Kerr modes with pair hopping on a triangle with a tail

The a are boson annihilation operators, with no limit on the numbers n = a†a. Enclose the lowest eigenvalue E₀ of
  (a) H = −2a₁†a₁ − 2a₂†a₂ − 2a₃†a₃ − 4a₄†a₄ + 7a₁†²a₁² + 7a₂†²a₂² + 8a₃†²a₃² + 8a₄†²a₄² − (2a₁² + 2a₂² + 6a₃² + 2a₄² + a₂†²a₁² + 2a₃†²a₁² + 2a₃†²a₂² + a₄†²a₃² + h.c.)
  (b) H = −2a₁†a₁ − 2a₂†a₂ − 2a₃†a₃ − 2a₄†a₄ + 7a₁†²a₁² + 7a₂†²a₂² + 7a₃†²a₃² + 7a₄†²a₄² − (12a₁² + 12a₂² + 12a₃² + 12a₄² + a₂†²a₁² + a₃†²a₁² + a₃†²a₂² + 2a₄†²a₃² + h.c.)
  (c) H = −8a₁†a₁ − 8a₂†a₂ − 2a₃†a₃ + 6a₄†a₄ + 7a₁†²a₁² + 7a₂†²a₂² + 9a₃†²a₃² + 7a₄†²a₄² − (8a₁² + 8a₂² + 8a₃² + 8a₄² + a₂†²a₁² + 2a₃†²a₁² + 2a₃†²a₂² + a₄†²a₃² + h.c.)
  (d) H = a₁†a₁ − 4a₂†a₂ + 2a₃†a₃ + 2a₄†a₄ + 9a₁†²a₁² + 8a₂†²a₂² + 7a₃†²a₃² + 7a₄†²a₄² − (2a₁² + 12a₂² + 2a₃² + 2a₄² + 2a₂†²a₁² + a₃†²a₁² + a₃†²a₂² + a₄†²a₃² + h.c.)

Bounds are rounded outwards (lower ones down, upper ones up). Percentages come from the rounded numbers as printed.

(a) With |A|² = A†A, put each term that changes the n's into a square:
  |a₁² − a₂²|² = a₁†²a₁² + a₂†²a₂² − (a₂†²a₁² + h.c.)
  (1/3)|3a₁² − 2a₃²|² = 3a₁†²a₁² + (4/3)a₃†²a₃² − (2a₃†²a₁² + h.c.)
  (1/3)|3a₂² − 2a₃²|² = 3a₂†²a₂² + (4/3)a₃†²a₃² − (2a₃†²a₂² + h.c.)
  (1/3)|a₃² − 3a₄²|² = (1/3)a₃†²a₃² + 3a₄†²a₄² − (a₄†²a₃² + h.c.)
  2|−1 + a₁²|² = 2 + 2a₁†²a₁² − (2a₁² + h.c.)
  2|−1 + a₂²|² = 2 + 2a₂†²a₂² − (2a₂² + h.c.)
  |−3 + 2a₃²|² = 9 + 4a₃†²a₃² − (6a₃² + h.c.)
  (1/3)|−2 + 3a₄²|² = 4/3 + 3a₄†²a₄² − (2a₄² + h.c.)
Since a†²a² = n(n − 1), what is left is −43/3 and a function of each whole number n:
  n₁(n₁ − 1) − 2n₁ ≥ −2, at n₁ = 1
  n₂(n₂ − 1) − 2n₂ ≥ −2, at n₂ = 1
  n₃(n₃ − 1) − 2n₃ ≥ −2, at n₃ = 1
  2n₄(n₄ − 1) − 4n₄ ≥ −4, at n₄ = 1
The squares are nonnegative, so adding all this gives E₀ ≥ −73/3 ≥ −24.3334.

For an upper bound, take coherent states with α = (1, 1, 1.2, 0.8), which replace each a and a† by its α. Then ⟨H⟩ = −2 − 2 − 2·1.44 − 4·0.64 + 7 + 7 + 8·2.0736 + 8·0.4096 − 4 − 4 − 12·1.44 − 4·0.64 − 2 − 4·1.44 − 4·1.44 − 2·0.9216 = −18.7776.

Hence −24.3334 ≤ E₀ ≤ −18.7776, a gap of 30% of the trial energy's depth below the vacuum (at 0).

(b) Take
  |a₁² − a₂²|² = a₁†²a₁² + a₂†²a₂² − (a₂†²a₁² + h.c.)
  (1/20)|5a₁² − 4a₃²|² = (5/4)a₁†²a₁² + (4/5)a₃†²a₃² − (a₃†²a₁² + h.c.)
  (1/20)|5a₂² − 4a₃²|² = (5/4)a₂†²a₂² + (4/5)a₃†²a₃² − (a₃†²a₂² + h.c.)
  (1/10)|4a₃² − 5a₄²|² = (8/5)a₃†²a₃² + (5/2)a₄†²a₄² − (2a₄†²a₃² + h.c.)
  (1/2)|−8 + 3a₁²|² = 32 + (9/2)a₁†²a₁² − (12a₁² + h.c.)
  (1/2)|−8 + 3a₂²|² = 32 + (9/2)a₂†²a₂² − (12a₂² + h.c.)
  (6/7)|−7 + 2a₃²|² = 42 + (24/7)a₃†²a₃² − (12a₃² + h.c.)
  4|−3 + a₄²|² = 36 + 4a₄†²a₄² − (12a₄² + h.c.)
What is left is −142 and
  (1/4)n₁(n₁ − 1) − 2n₁ ≥ −5, at n₁ = 4
  (1/4)n₂(n₂ − 1) − 2n₂ ≥ −5, at n₂ = 4
  (13/35)n₃(n₃ − 1) − 2n₃ ≥ −132/35, at n₃ = 3
  (1/2)n₄(n₄ − 1) − 2n₄ ≥ −3, at n₄ = 2
So E₀ ≥ −5557/35 ≥ −158.7715.

For an upper bound, take coherent states with α = (1.6, 1.6, 1.8, 1.6). Then ⟨H⟩ = −2·2.56 − 2·2.56 − 2·3.24 − 2·2.56 + 7·6.5536 + 7·6.5536 + 7·10.4976 + 7·6.5536 − 24·2.56 − 24·2.56 − 24·3.24 − 24·2.56 − 2·6.5536 − 2·8.2944 − 2·8.2944 − 4·8.2944 = −152.2736.

Hence −158.7715 ≤ E₀ ≤ −152.2736, a gap of 4.3% of the trial energy's depth below the vacuum (at 0).

(c) Take
  |a₁² − a₂²|² = a₁†²a₁² + a₂†²a₂² − (a₂†²a₁² + h.c.)
  (1/10)|4a₁² − 5a₃²|² = (8/5)a₁†²a₁² + (5/2)a₃†²a₃² − (2a₃†²a₁² + h.c.)
  (1/10)|4a₂² − 5a₃²|² = (8/5)a₂†²a₂² + (5/2)a₃†²a₃² − (2a₃†²a₂² + h.c.)
  |a₃² − a₄²|² = a₃†²a₃² + a₄†²a₄² − (a₄†²a₃² + h.c.)
  (1/3)|−8 + 3a₁²|² = 64/3 + 3a₁†²a₁² − (8a₁² + h.c.)
  (1/3)|−8 + 3a₂²|² = 64/3 + 3a₂†²a₂² − (8a₂² + h.c.)
  (8/3)|−3 + a₃²|² = 24 + (8/3)a₃†²a₃² − (8a₃² + h.c.)
  (2/3)|−4 + 3a₄²|² = 32/3 + 6a₄†²a₄² − (8a₄² + h.c.)
What is left is −232/3 and
  (7/5)n₁(n₁ − 1) − 8n₁ ≥ −78/5, at n₁ = 3
  (7/5)n₂(n₂ − 1) − 8n₂ ≥ −78/5, at n₂ = 3
  (1/3)n₃(n₃ − 1) − 2n₃ ≥ −4, at n₃ = 3
  6n₄ ≥ 0, at n₄ = 0
So E₀ ≥ −1688/15 ≥ −112.5334.

For an upper bound, take coherent states with α = (1.6, 1.6, 1.6, 1). Then ⟨H⟩ = −8·2.56 − 8·2.56 − 2·2.56 + 6 + 7·6.5536 + 7·6.5536 + 9·6.5536 + 7 − 16·2.56 − 16·2.56 − 16·2.56 − 16 − 2·6.5536 − 4·6.5536 − 4·6.5536 − 2·2.56 = −91.8832.

Hence −112.5334 ≤ E₀ ≤ −91.8832, a gap of 22% of the trial energy's depth below the vacuum (at 0).

(d) Take
  |2a₁² − a₂²|² = 4a₁†²a₁² + a₂†²a₂² − (2a₂†²a₁² + h.c.)
  |a₁² − a₃²|² = a₁†²a₁² + a₃†²a₃² − (a₃†²a₁² + h.c.)
  (1/3)|a₂² − 3a₃²|² = (1/3)a₂†²a₂² + 3a₃†²a₃² − (a₃†²a₂² + h.c.)
  (1/2)|a₃² − 2a₄²|² = (1/2)a₃†²a₃² + 2a₄†²a₄² − (a₄†²a₃² + h.c.)
  |−1 + 2a₁²|² = 1 + 4a₁†²a₁² − (2a₁² + h.c.)
  6|−2 + a₂²|² = 24 + 6a₂†²a₂² − (12a₂² + h.c.)
  (1/10)|−4 + 5a₃²|² = 8/5 + (5/2)a₃†²a₃² − (2a₃² + h.c.)
  |−1 + 2a₄²|² = 1 + 4a₄†²a₄² − (2a₄² + h.c.)
What is left is −138/5 and
  n₁ ≥ 0, at n₁ = 0
  (2/3)n₂(n₂ − 1) − 4n₂ ≥ −8, at n₂ = 3
  2n₃ ≥ 0, at n₃ = 0
  n₄(n₄ − 1) + 2n₄ ≥ 0, at n₄ = 0
So E₀ ≥ −178/5 = −35.6.

For an upper bound, take coherent states with α = (0.8, 1.4, 0.8, 0.4). Then ⟨H⟩ = 0.64 − 4·1.96 + 2·0.64 + 2·0.16 + 9·0.4096 + 8·3.8416 + 7·0.4096 + 7·0.0256 − 4·0.64 − 24·1.96 − 4·0.64 − 4·0.16 − 4·1.2544 − 2·0.4096 − 2·1.2544 − 2·0.1024 = −29.4848.

Hence −35.6 ≤ E₀ ≤ −29.4848, a gap of 21% of the trial energy's depth below the vacuum (at 0).